A Lovász matrix for the Majorana–Hubbard model on a graph of six sites and six bonds

The γᵢ are Hermitian, with γᵢγⱼ + γⱼγᵢ = 2δᵢⱼ, and act on 8 states, of both fermion parities. A string is a Hermitian product such as iγ₁γ₂, and squares to 1. Enclose the lowest eigenvalue E₀ of
  (a) H = iγ₁γ₂ + 3iγ₁γ₃ + 2iγ₂γ₄ + 2iγ₃γ₅ + 3iγ₄γ₅ + iγ₄γ₆ − γ₁γ₂γ₄γ₆
  (b) H = 3iγ₁γ₂ + 3iγ₁γ₃ + 2iγ₂γ₄ + 2iγ₃γ₅ + iγ₄γ₅ + iγ₄γ₆ + γ₁γ₂γ₄γ₆

Bounds are rounded outwards (lower ones down, upper ones up). Percentages come from the rounded numbers as printed.

(a) These terms anticommute:
  iγ₁γ₂ with iγ₁γ₃, iγ₂γ₄
  iγ₁γ₃ with iγ₃γ₅, γ₁γ₂γ₄γ₆
  iγ₂γ₄ with iγ₄γ₅, iγ₄γ₆
  iγ₃γ₅ with iγ₄γ₅
  iγ₄γ₅ with iγ₄γ₆, γ₁γ₂γ₄γ₆
On any set of mutually anticommuting strings P, Σ⟨P⟩² ≤ 1, because the operator Σ⟨P⟩P has the mean Σ⟨P⟩² and squares to that same number. These inequalities can be added with weights. The weighted sets
  1 × {iγ₁γ₂, iγ₁γ₃}
  2 × {iγ₁γ₃, iγ₃γ₅}
  2 × {iγ₂γ₄, iγ₄γ₅, iγ₄γ₆}
  1 × {iγ₄γ₅, γ₁γ₂γ₄γ₆}
add up to ⟨iγ₁γ₂⟩² + 3⟨iγ₁γ₃⟩² + 2⟨iγ₂γ₄⟩² + 2⟨iγ₃γ₅⟩² + 3⟨iγ₄γ₅⟩² + 2⟨iγ₄γ₆⟩² + ⟨γ₁γ₂γ₄γ₆⟩² ≤ 6. By Cauchy–Schwarz, with each squared coupling divided by its coefficient in that sum,
  ⟨H⟩² ≤ 6·(1 + 9/3 + 4/2 + 4/2 + 9/3 + 1/2 + 1) = 75,
so E₀ ≥ −5√3 ≥ −8.6603.

The strings iγ₁γ₃, iγ₁γ₂, iγ₂γ₄, iγ₄γ₅, iγ₃γ₅ form an odd cycle in which only neighbours anticommute, so such sets need not be optimal. Write H = Σ hₖPₖ, in the order of H's terms. For a real symmetric N ⪰ 0, the operator Σ NₖₗPₖPₗ is a sum of squares, and the entries of anticommuting pairs drop out of it. With Nₖₗ = −3hₖhₗ for commuting pairs, take N =
  [13, 6, 3, −6, −9, −3, 3]
  [6, 29, −18, 8, −27, −9, −4]
  [3, −18, 17, −12, 15, 8, 6]
  [−6, 8, −12, 23, −5, −6, 6]
  [−9, −27, 15, −5, 27, 9, 3]
  [−3, −9, 8, −6, 9, 8, 3]
  [3, −4, 6, 6, 3, 3, 14]
It is positive semidefinite, since
  xᵀNx = (1/8)(−3x₁ − 9x₂ + 8x₃ − 6x₄ + 9x₅ + 8x₆ + 3x₇)² + (2x₁ − 3x₂ + 3x₃ − 2x₄ + 2x₅ + x₇)² + (1/232)(−17x₁ − 19x₂ + 58x₄ + 23x₅ + 41x₇)² + (1/62292)(595x₁ + 665x₂ − 747x₅ + 537x₇)² + (1/52447)(−144x₁ − 182x₂ + 293x₅)² + (1/425436)(484x₁ + 335x₂)² + (157/484)x₂².
All cross terms cancel in 3H² + Σ NₖₗPₖPₗ = 3·29 + 131. So H² ≤ 218/3 and E₀ ≥ −8.5245.

For an upper bound, start from the state with iγ₂γ₄ = iγ₃γ₅ = −1, iγ₁γ₆ = 1. With c = cos θ and s = sin θ, U = exp(iθG/2) has U†PU = cP + i·sPG if P anticommutes with G. Apply U in turn for
  G = iγ₁γ₅, c₁ = 21/29, s₁ = 20/29
  G = iγ₂γ₅, c₂ = 4/5, s₂ = −3/5
Only products of the fixed strings have nonzero means in the starting state, so ⟨iγ₁γ₂⟩ = ⟨iγ₄γ₆⟩ = 0, ⟨iγ₁γ₃⟩ = −s₁ = −20/29, ⟨iγ₂γ₄⟩ = −c₂ = −4/5, ⟨iγ₃γ₅⟩ = −c₁c₂ = −84/145, ⟨iγ₄γ₅⟩ = s₂ = −3/5, ⟨γ₁γ₂γ₄γ₆⟩ = c₁c₂ = 84/145. This gives ⟨H⟩ = 3·(−20/29) + 2·(−4/5) + 2·(−84/145) + 3·(−3/5) − 84/145 = −209/29 ≤ −7.2068.

Hence −8.5245 ≤ E₀ ≤ −7.2068, a gap of 18% of the trial energy's depth below the spectrum's mean (at 0). Numerically (uncertified) E₀ ≈ −7.5536, so the lower bound has 74% of the slack.

(b) The weighted sets
  3 × {iγ₁γ₂, iγ₁γ₃}
  3 × {iγ₁γ₂, iγ₂γ₄}
  4 × {iγ₁γ₃, iγ₃γ₅}
  3 × {iγ₂γ₄, iγ₄γ₅, iγ₄γ₆}
  2 × {iγ₁γ₃, γ₁γ₂γ₄γ₆}
add up to 6⟨iγ₁γ₂⟩² + 9⟨iγ₁γ₃⟩² + 6⟨iγ₂γ₄⟩² + 4⟨iγ₃γ₅⟩² + 3⟨iγ₄γ₅⟩² + 3⟨iγ₄γ₆⟩² + 2⟨γ₁γ₂γ₄γ₆⟩² ≤ 15. By Cauchy–Schwarz,
  ⟨H⟩² ≤ 15·(9/6 + 9/9 + 4/6 + 4/4 + 1/3 + 1/3 + 1/2) = 80,
so E₀ ≥ −4√5 ≥ −8.9443.

With Nₖₗ = −2hₖhₗ for commuting pairs, take N =
  [24, −2, 4, −12, −6, −6, −6]
  [−2, 13, −12, 7, −6, −6, 3]
  [4, −12, 12, −8, 5, 6, −4]
  [−12, 7, −8, 21, 0, −4, −4]
  [−6, −6, 5, 0, 5, 5, 0]
  [−6, −6, 6, −4, 5, 11, −2]
  [−6, 3, −4, −4, 0, −2, 13]
It is positive semidefinite, since
  xᵀNx = (1/5)(−6x₁ − 6x₂ + 5x₃ + 5x₅ + 5x₆)² + (1/6)(x₃ − 4x₄ + 6x₆ − 2x₇)² + (1/145)(−46x₁ + 29x₂ − 30x₃ + 35x₄ + 15x₇)² + (1/464)(32x₁ + 7x₃ − 13x₄ − 18x₇)² + (1/1200)(25x₃ + 5x₄ − 14x₇)² + (1/950)(95x₄ − 94x₇)² + (294/475)x₇².
All cross terms cancel in 2H² + Σ NₖₗPₖPₗ = 2·29 + 99. So H² ≤ 157/2 and E₀ ≥ −√314/2 ≥ −8.8601.

For an upper bound, start from the state with iγ₁γ₂ = iγ₃γ₅ = iγ₄γ₆ = −1. Apply U in turn for
  G = iγ₂γ₃, c₁ = 15/17, s₁ = 8/17
  G = iγ₂γ₆, c₂ = 15/17, s₂ = 8/17
  G = iγ₅γ₆, c₃ = 24/25, s₃ = −7/25
Then ⟨iγ₁γ₂⟩ = −c₁c₂ = −225/289, ⟨iγ₁γ₃⟩ = −s₁ = −8/17, ⟨iγ₂γ₄⟩ = −s₂ = −8/17, ⟨iγ₃γ₅⟩ = ⟨γ₁γ₂γ₄γ₆⟩ = −c₁c₃ = −72/85, ⟨iγ₄γ₅⟩ = c₂s₃ = −21/85, ⟨iγ₄γ₆⟩ = −c₂c₃ = −72/85. This gives ⟨H⟩ = 3·(−225/289) + 3·(−8/17) + 2·(−8/17) + 2·(−72/85) − 21/85 − 72/85 − 72/85 ≤ −8.3238.

Hence −8.8601 ≤ E₀ ≤ −8.3238, a gap of 6.4% of the trial energy's depth below the spectrum's mean (at 0). Numerically E₀ ≈ −8.3882, so the lower bound has 88% of the slack.